The best order of 8 unequal parallel dipoles in a linear harmonic trap

8 classical particles move on the x axis: 5 of kind A (moment q = 1, trap energy 1.5x²) and 3 of kind B (moment q = 4, trap energy 0.5x²). A pair at distance r adds qq′/r³. Find the order in the ground state, and enclose its energy E₀.

Bounds, including the cost of other orders, are rounded outwards (lower ones down, upper ones up), and the closest rival's energy down and its slack up. Percentages come from the printed bounds.

Clusters first. Write each trap energy as kx²/2. The k total 18, so Lagrange's identity bounds the trap energy below by Σ_pairs kk′r²/36, and each pair can be minimized alone.
pair | number | energy | best r | minimum
AA | 10 | (1/4)r² + 1/r³ | 1.431 | 0.8532
AB | 15 | (1/12)r² + 4/r³ | 2.352 | 0.7684
BB | 3 | (1/36)r² + 16/r³ | 3.866 | 0.6921
So E₀ ≥ 22.13. The sum of a triple's three such pair energies has the minimum (certified as below) AAA 3.380 (×10), AAB 2.729 (×30), BAB 2.283 (×15), BBB 2.741 (×1). Each pair lies in 6 triples, and dividing the total by 6 gives E₀ ≥ 25.44. The 70 clusters of 4, divided by 15, give 28.93. The 56 clusters of 5, divided by 20, give 32.60.

In a fixed order each pair energy is convex in x′ − x, so it lies above its tangent at trial positions, a constant force 3qq′/r⁴. The particles then decouple. With G the net force on one from the others, minimizing kx²/2 − Gx gives E ≥ E_trial − Σ (kx − G)²/(2k) for that whole order. Take BAAAAABB at −3.26, −1.78, −0.97, −0.23, 0.51, 1.28, 2.5, 4.35. For each later particle, a row gives the distance, the pair energy and the force on that particle.
B₁ | 1.48, 1.234, 2.5011 | 2.29, 0.333, 0.4364 | 3.03, 0.144, 0.1424 | 3.77, 0.075, 0.0594 | 4.54, 0.043, 0.0282 | 5.76, 0.084, 0.0436 | 7.61, 0.036, 0.0143
A₂ | 0.81, 1.882, 6.9692 | 1.55, 0.269, 0.5197 | 2.29, 0.083, 0.1091 | 3.06, 0.035, 0.0342 | 4.28, 0.051, 0.0358 | 6.13, 0.017, 0.0085
A₃ | 0.74, 2.468, 10.0045 | 1.48, 0.308, 0.6253 | 2.25, 0.088, 0.1171 | 3.47, 0.096, 0.0828 | 5.32, 0.027, 0.015
A₄ | 0.74, 2.468, 10.0045 | 1.51, 0.29, 0.5771 | 2.73, 0.197, 0.216 | 4.58, 0.042, 0.0273
A₅ | 0.77, 2.19, 8.5341 | 1.99, 0.508, 0.7652 | 3.84, 0.071, 0.0552
A₆ | 1.22, 2.203, 5.4168 | 3.07, 0.138, 0.1351
B₇ | 1.85, 2.527, 4.0978
particle | G | kx | slack
B₁ | −3.2254 | −3.26 | 0.00060
A₂ | −5.1754 | −5.34 | 0.0045
A₃ | −3.4391 | −2.91 | 0.047
A₄ | −0.1583 | −0.69 | 0.047
A₅ | 1.4438 | 1.53 | 0.0012
A₆ | 3.7388 | 3.84 | 0.0017
B₇ | 2.4624 | 2.5 | 0.00071
B₈ | 4.3532 | 4.35 | 5.1×10⁻⁶
The rows' pair energies sum to 1.949 + 2.337 + 2.987 + 2.997 + 2.769 + 2.341 + 2.527, and the trap adds 26.991. The minimum for BAAAAABB is therefore in [44.79, 44.90].

trial for BAAAAABB | lower | upper | gap/E₀
equal spacing 1.1 from −3.55, matched to the equilibrium | −806 | 62 | 1900%
equilibrium rounded to 0.1 | 37.1 | 45.1 | 18%
equilibrium rounded to 0.01 | 44.79 | 44.90 | 0.25%
equilibrium rounded to 0.001 | 44.8922 | 44.8935 | 0.0029%
Measured from the final upper bound, the cluster bounds leave 51%, 43%, 36% and 27%.

The closest rival, BAAAABAB, taken at −3.38, −1.91, −1.12, −0.38, 0.34, 1.38, 2.43, 3.9, has the unbalanced forces 0.018, −0.188, 0.512, −0.658, 0.494, −0.431, 0.256, 0.017, so it can't go below its energy less its slack, 51.529 − 0.267 = 51.262. Certifying all 28 orders (up to reflection) at their equilibria, in interval arithmetic, took 0.07 s. The table has the lowest 14 and the highest two.
rank | order | spacings | E, at least
1 | BAAAAABB | 1.48, 0.80, 0.75, 0.74, 0.77, 1.22, 1.85 | 44.8934
2 | BAAAABAB | 1.47, 0.79, 0.73, 0.73, 1.04, 1.06, 1.47 | 51.52
3 | BAAABAAB | 1.46, 0.79, 0.73, 0.99, 0.99, 0.78, 1.46 | 54.43
4 | ABAAAABB | 1.09, 1.08, 0.73, 0.72, 0.76, 1.21, 1.84 | 54.89
5 | AAAAABBB | 0.84, 0.75, 0.72, 0.73, 1.09, 1.57, 1.78 | 56.08
6 | AABAAABB | 0.81, 0.99, 0.99, 0.72, 0.75, 1.20, 1.83 | 59.66
7 | AAAABABB | 0.83, 0.74, 0.71, 0.99, 1.02, 1.21, 1.80 | 60.08
8 | AAABAABB | 0.82, 0.73, 0.97, 0.98, 0.75, 1.20, 1.82 | 61.25
9 | ABAAABAB | 1.07, 1.07, 0.72, 0.71, 1.03, 1.04, 1.46 | 61.98
10 | ABBAAAAB | 1.04, 1.40, 1.00, 0.71, 0.72, 0.78, 1.46 | 64.63
11 | ABAABAAB | 1.06, 1.06, 0.72, 0.97, 0.97, 0.77, 1.45 | 65.41
12 | ABABAAAB | 1.05, 1.07, 0.98, 0.96, 0.72, 0.78, 1.45 | 66.13
13 | AABAABAB | 0.80, 0.98, 0.99, 0.71, 1.02, 1.03, 1.45 | 67.24
14 | AAABABAB | 0.81, 0.72, 0.95, 0.98, 1.03, 1.02, 1.44 | 69.50
27 | AABABBAA | 0.78, 0.94, 0.97, 0.94, 1.28, 0.93, 0.77 | 91.96
28 | AAABBBAA | 0.78, 0.70, 0.91, 1.26, 1.27, 0.92, 0.76 | 96.61
The first equilibrium's energy is at most 44.8935. So 44.8934 ≤ E₀ ≤ 44.8935, and the ground state is BAAAAABB. Any inequivalent order costs at least 6.6 more, about 15% of E₀.